A one-dimensional cluster A₃BC with contact forces

The real line holds three bosons A of mass 2, one particle B of mass 3 and a fixed centre C. H = Σpᵢ²/2mᵢ + Σgᵢⱼδ(xᵢ − xⱼ) over ten pairs (ħ = 1), where g(AA) = −1, g(AB) = −1, g(AC) = −1 and g(BC) = 0. Is A₃BC stable, and where is the bottom E of its spectrum?

Decimal bounds, including those on the margin of stability, are rounded outwards (lower ones down, upper ones up). Percentages come from the printed bounds.

A pair of reduced mass μ has the cusp exp(−κ|x|), with κ = −μg: κ(AA) = 1 × 1 = 1, κ(AB) = 1 × 6/5 = 6/5, κ(AC) = 1 × 2 = 2 and κ(BC) = 0 × 3 = 0. So A₂ is bound at −½ × 1 × 1 = −1/2, AB is bound at −½ × 6/5 × 1 = −3/5 and AC is bound at −½ × 2 × 1 = −1.

Share each particle's kinetic energy equally among its attractive pairs (four for A, three for B), which then have reduced masses μ(AA) = 4, μ(AB) = 72/17 and μ(AC) = 8. That gives E ≥ −Σμg²/2 = −414/17 ≥ −24.3530.

Barta: E is at least the least Hψ/ψ of any positive ψ. The product ψ of the ten cusps cancels every δ, and decays in each gap at the rate a = Σκ of the pairs spanning it. With vᵢ = −∂ᵢ ln ψ/mᵢ, the ten orderings up to reflection have
ordering | a | v | Hψ/ψ = −Σ½mv² | probability
AAABC | 26/5, 42/5, 48/5, 6 | −13/5, −8/5, −3/5, 6/5, 0 | −296/25 | 0.0527
AAACB | 26/5, 42/5, 48/5, 18/5 | −13/5, −8/5, −3/5, 0, 6/5 | −296/25 | 0.0878
AABAC | 26/5, 42/5, 36/5, 6 | −13/5, −8/5, 2/5, 3/5, 0 | −248/25 | 0.0702
AABCA | 26/5, 42/5, 36/5, 26/5 | −13/5, −8/5, 2/5, 0, 13/5 | −408/25 | 0.0810
AACAB | 26/5, 42/5, 32/5, 18/5 | −13/5, −8/5, 0, 7/5, 6/5 | −336/25 | 0.1317
AACBA | 26/5, 42/5, 32/5, 26/5 | −13/5, −8/5, 0, 2/5, 13/5 | −408/25 | 0.0912
ABAAC | 26/5, 32/5, 36/5, 6 | −13/5, −2/5, −2/5, 3/5, 0 | −188/25 | 0.0922
ABACA | 26/5, 32/5, 36/5, 26/5 | −13/5, −2/5, −2/5, 0, 13/5 | −348/25 | 0.1064
ACAAB | 26/5, 36/5, 32/5, 18/5 | −13/5, 0, 2/5, 7/5, 6/5 | −276/25 | 0.1536
BAAAC | 18/5, 32/5, 36/5, 6 | −6/5, −7/5, −2/5, 3/5, 0 | −116/25 | 0.1332
The least value, in AABCA and AACBA, proves E ≥ −408/25 = −16.3200. The probabilities go as 1/Πa, and averaging with their unrounded values gives E ≤ −126916/11105 ≤ −11.4287.

The v need not be a gradient. Squaring ∂ᵢ + mᵢvᵢ proves E ≥ −max Σ½mv² whenever the separation speeds of two neighbours, before and after their exchange, add up to at least −2g: 2 for AA, 2 for AB, 2 for AC and 0 for BC. The centre C keeps v = 0. The optimum rounds to this, with v reversed and negated in mirror images.
ordering | v | Σ½mv²
AAABC | −2.71, −1.71, −0.71, 1.04, 0 | 12.3947
AAACB | −2.71, −1.71, −0.71, 0, 1.04 | 12.3947
AABAC | −2.92, −1.92, −0.28, −0.03, 0 | 12.3313
AABCA | −2.48, −1.48, 0.35, 0, 1.97 | 12.40545
AACAB | −2.38, −1.38, 0, 1.29, 1.43 | 12.30025
AACBA | −2.35, −1.35, 0, 0.35, 2.21 | 12.41285
ABAAC | −2.99, −1.31, −0.95, 0.05, 0 | 12.41925
ABACA | −2.59, −0.82, −0.65, 0, 2.05 | 12.3417
ACAAB | −2.06, 0, 0.62, 1.62, 1.85 | 12.38615
BAAAC | −2.26, −1.94, −0.94, 0.06, 0 | 12.3122
In AACAB, for instance, AA has 2 × 1 = 2, AC has 1.38 + 0.62 = 2 with ACAAB, CA has 1.29 + 0.71 = 2 with AAACB and AB has 0.14 + 1.86 = 2 with AACBA. Hence E ≥ −12.41925.

For an upper bound, let the rate in a gap depend freely on the two groups that it separates: a = 4.9 for A–A₂BC, 4.4 for B–A₃C, 8.3 for C–A₃B, 8.1 for A₂–ABC, 7.2 for AB–A₂C, 8.5 for AC–A₂B and 9.9 for BC–A₃.
ordering | probability, rounded to sum to 1 | v | Σ½mv² | contacts Σga
AAABC | 0.0543 | −2.45, −1.6, −0.9, 8/15, 0 | 9.799 | −4.9 − 8.1 − 9.9 = −22.9
AAACB | 0.1025 | −2.45, −1.6, −0.9, 0, 22/15 | 12.60 | −4.9 − 8.1 − 9.9 = −22.9
AABAC | 0.0633 | −2.45, −1.6, −2/15, 0.1, 0 | 8.599 | −4.9 − 8.1 − 8.5 − 8.3 = −29.8
AABCA | 0.1072 | −2.45, −1.6, −2/15, 0, 2.45 | 14.59 | −4.9 − 8.1 − 4.9 = −17.9
AACAB | 0.1409 | −2.45, −1.6, 0, 1.4, 22/15 | 13.75 | −4.9 − 8.1 − 7.2 − 4.4 = −24.6
AACBA | 0.1265 | −2.45, −1.6, 0, 23/30, 2.45 | 15.45 | −4.9 − 8.1 − 4.9 = −17.9
ABAAC | 0.0712 | −2.45, −23/30, −0.65, 0.1, 0 | 7.317 | −4.9 − 7.2 − 8.5 − 8.3 = −28.9
ABACA | 0.1206 | −2.45, −23/30, −0.65, 0, 2.45 | 13.31 | −4.9 − 7.2 − 8.5 − 4.9 = −25.5
ACAAB | 0.1343 | −2.45, 0, 0.65, 1.4, 22/15 | 11.61 | −4.9 − 8.5 − 7.2 − 4.4 = −25
BAAAC | 0.0792 | −22/15, −1.4, −0.65, 0.1, 0 | 5.619 | −4.4 − 7.2 − 8.5 − 8.3 = −28.4
The unrounded entries give E ≤ −11.9126, and sums of 3, 8 and 24 such functions, with identical particles told apart and then symmetrized, give −12.0017, −12.0562 and −12.1219 (4.2 s).

Against E ≤ −12.1219, relative gaps are 101% for shared kinetic energy, 35% for Barta and 2.0% for the unrounded v, whose bound is −12.3702 (20 ms). Uncertified, the optimum's multipliers (and the trial state) give probability 0.164 (0.154) to AACAB, 0.160 (0.140) to AACBA and 0.123 (0.132) to ACAAB, the trial state's three likeliest orderings, while ⟨δ⟩ is 2.43 (2.37) for AA, 2.42 (2.38) for AB, 3.40 (3.33) for AC and 2.44 (2.63) for BC.

The same bound on the fragments gives thresholds of at least −7.6495 for B + A₃C, at least −5.9076 for A + A₂BC, at least −5.4985 for C + A₃B, at least −3.9800 for AB + A₂C, at least −3.2663 for AC + A₂B, at least −2.4436 for A₂ + ABC and −2 for BC + A₃. So A₃BC is stable, by at least 4.4724, or about 37% of |E|.